The order of the low levels of HeH₅⁵⁺ (regular octahedron, R = 2 bohr)

Two electrons move in the continuum around fixed nuclei: He and H(1) are the poles of a regular octahedron with every edge R, and H(2), H(3), H(4) and H(5) go round its equator, where R = 2. In atomic units Ĥ = h₁ + h₂ + 1/r₁₂, with h = −∇²/2 − 2/r_He − 1/r_H(1) − 1/r_H(2) − 1/r_H(3) − 1/r_H(4) − 1/r_H(5). Energies omit the nuclear repulsion, 8·1/2 + 4·2/2 + 2·1/2.828 + 2/2.828 ≈ 9.414. The point group is C4v, with He at (0, 0, 1.21), H(1) at (0, 0, −1.62) and H(2) at (1.41, 0, −0.20) and the others placed by symmetry. Levels are numbered 1¹A₁, 2¹A₁, … in each sector. How much of their order can be proved?

Bounds are rounded outwards (lower ones down, upper ones up). Gaps come from the printed numbers.

The states of h below −1.52 are counted by the eigenvalues above 1 of its Birman–Schwinger kernel. Expanding that in 1710 Sturmians, with a bound on the rest, shows that eigenvalue number 17 is at most 0.979, so there are only 16: 6×a₁ + 4×e + b₁ + b₂. Gaussian orbitals |i⟩ approximate those, and 4×a₁ + b₁ + 2×e + b₂ more allow for correlation. Bounds on their residuals prove h ≥ Σ eᵢ|i⟩⟨i| − 1.52(1 − P), where P projects on all 26. These are the main ones used below, with their radius about the centre of charge, their mean inverse distance from each kind of centre (which shows where they sit) and their e:

orbital | √⟨r²⟩ | ⟨1/r_He⟩ | ⟨1/r_H(1)⟩ | ⟨1/r_H(2)⟩ | e
1a₁ | 1.31 | 1.75 | 0.41 | 0.56 | −4.476
2a₁ | 1.50 | 0.87 | 0.75 | 0.64 | −3.599
1e | 1.66 | 0.56 | 0.49 | 0.69 | −3.146
3a₁ | 1.91 | 0.57 | 1.08 | 0.54 | −2.650
1b₁ | 2.0 | 0.47 | 0.45 | 0.70 | −2.459
4a₁ | 2.3 | 0.58 | 0.40 | 0.47 | −2.276
2e | 2.2 | 0.60 | 0.46 | 0.48 | −2.173
1b₂ | 2.3 | 0.44 | 0.41 | 0.50 | −2.061

Without repulsion a configuration has its bare energy, the sum of its e. A state with an electron outside P is only known to lie above −4.476 − 1.52 = −5.996, a ceiling on every bound from these orbitals. Bazley's projection restores part of the repulsion: by Cauchy–Schwarz, 1/r₁₂ is at least the operator that is (Q r₁₂ Q)⁻¹ on a set Q of configurations and 0 elsewhere, so that replacement lowers every level. Here Q holds all 676 products, and the true Ĥ in the same space gives upper bounds (36 s). Each gap is relative to the level's distance below the one-electron ion at −4.475.

level | leading configuration (uncertified) | its bare energy | lower | upper | gap
1¹A₁ | (1a₁)² 86% | −4.476 − 4.476 = −8.952 | −8.079 | −8.034 | 1.3%
1³A₁ | 1a₁ 2a₁ 98% | −4.476 − 3.599 = −8.075 | −7.575 | −7.566 | 0.29%
2¹A₁ | 1a₁ 2a₁ 79% | −4.476 − 3.599 = −8.075 | −7.321 | −7.258 | 2.3%
1³E | 1a₁ 1e 98% | −4.476 − 3.146 = −7.622 | −7.119 | −7.103 | 0.61%
1¹E | 1a₁ 1e 96% | −4.476 − 3.146 = −7.622 | −7.049 | −7.018 | 1.2%
3¹A₁ | (2a₁)² 48% | −3.599 − 3.599 = −7.198 | −6.678 | −6.657 | 0.96%
2³A₁ | 1a₁ 3a₁ 98% | −4.476 − 2.650 = −7.126 | −6.677 | −6.663 | 0.64%
4¹A₁ | (2a₁)² 46% | −3.599 − 3.599 = −7.198 | −6.520 | −6.468 | 2.6%
1³B₁ | 1a₁ 1b₁ over 99% | −4.476 − 2.459 = −6.935 | −6.477 | −6.452 | 1.3%
1¹B₁ | 1a₁ 1b₁ 97% | −4.476 − 2.459 = −6.935 | −6.473 | −6.444 | 1.5%
3³A₁ | 1a₁ 4a₁ 96% | −4.476 − 2.276 = −6.752 | −6.293 | −6.275 | 1.0%
2³E | 2a₁ 1e 94% | −3.599 − 3.146 = −6.745 | −6.278 | −6.264 | 0.78%
5¹A₁ | 1a₁ 4a₁ 90% | −4.476 − 2.276 = −6.752 | −6.239 | −6.200 | 2.3%
2¹E | 2a₁ 1e 58% | −3.599 − 3.146 = −6.745 | −6.206 | −6.174 | 1.9%
3³E | 1a₁ 2e 91% | −4.476 − 2.173 = −6.649 | −6.171 | −6.146 | 1.5%
1¹B₂ | 1a₁ 1b₂ 94% | −4.476 − 2.061 = −6.537 | −6.119 | −6.093 | 1.6%
1³B₂ | 1a₁ 1b₂ 99% | −4.476 − 2.061 = −6.537 | −6.118 | −6.091 | 1.7%
3¹E | 1a₁ 2e 55% | −4.476 − 2.173 = −6.649 | −6.090 | −6.040 | 3.2%

The same calculation puts every other level at −5.996 or above, so exactly 7·1 + 3·2 + 5·3 + 3·6 = 46 states lie lower, counting each level's spin and spatial degeneracy. The proved order is 1¹A₁ < 1³A₁ < 2¹A₁ < 1³E < 1¹E < {3¹A₁, 2³A₁} < {4¹A₁, 1³B₁, 1¹B₁} < {3³A₁, 2³E} < {5¹A₁, 2¹E} < 3³E < {1¹B₂, 1³B₂} < 3¹E, with overlapping enclosures in braces. Repulsion puts 1³B₂ below 3¹E, although 1a₁ 1b₂ starts 0.112 above 1a₁ 2e.

Separate Temple–Lehmann bounds with correlated Gaussians narrow 1¹A₁ to [−8.039765, −8.039460], 1³A₁ to [−7.56887, −7.56693] and 1³E to [−7.106361, −7.105659].

Where one configuration makes up at least half of both a triplet and a singlet of the same symmetry, the best of these enclosures test Hund's rule. The means are those of the pure configuration in each spin:

configuration | levels | ⟨r₁₂⟩ | ⟨1/r₁₂⟩ | singlet − triplet | lower level
1a₁ 2a₁ | 1³A₁, 2¹A₁ | 2.15, 1.73 | 0.525, 0.842 | [0.24593, 0.31087] | triplet
1a₁ 1e | 1³E, 1¹E | 2.12, 1.89 | 0.533, 0.656 | [0.056659, 0.088361] | triplet
1a₁ 1b₁ | 1³B₁, 1¹B₁ | 2.29, 2.27 | 0.489, 0.520 | [−0.021, 0.033] | undecided
1a₁ 4a₁ | 3³A₁, 5¹A₁ | 2.36, 2.27 | 0.502, 0.615 | [0.036, 0.093] | triplet
2a₁ 1e | 2³E, 2¹E | 2.27, 1.91 | 0.499, 0.674 | [0.058, 0.104] | triplet
1a₁ 2e | 3³E, 3¹E | 2.29, 2.21 | 0.522, 0.609 | [0.056, 0.131] | triplet
1a₁ 1b₂ | 1³B₂, 1¹B₂ | 2.50, 2.48 | 0.455, 0.477 | [−0.028, 0.025] | undecided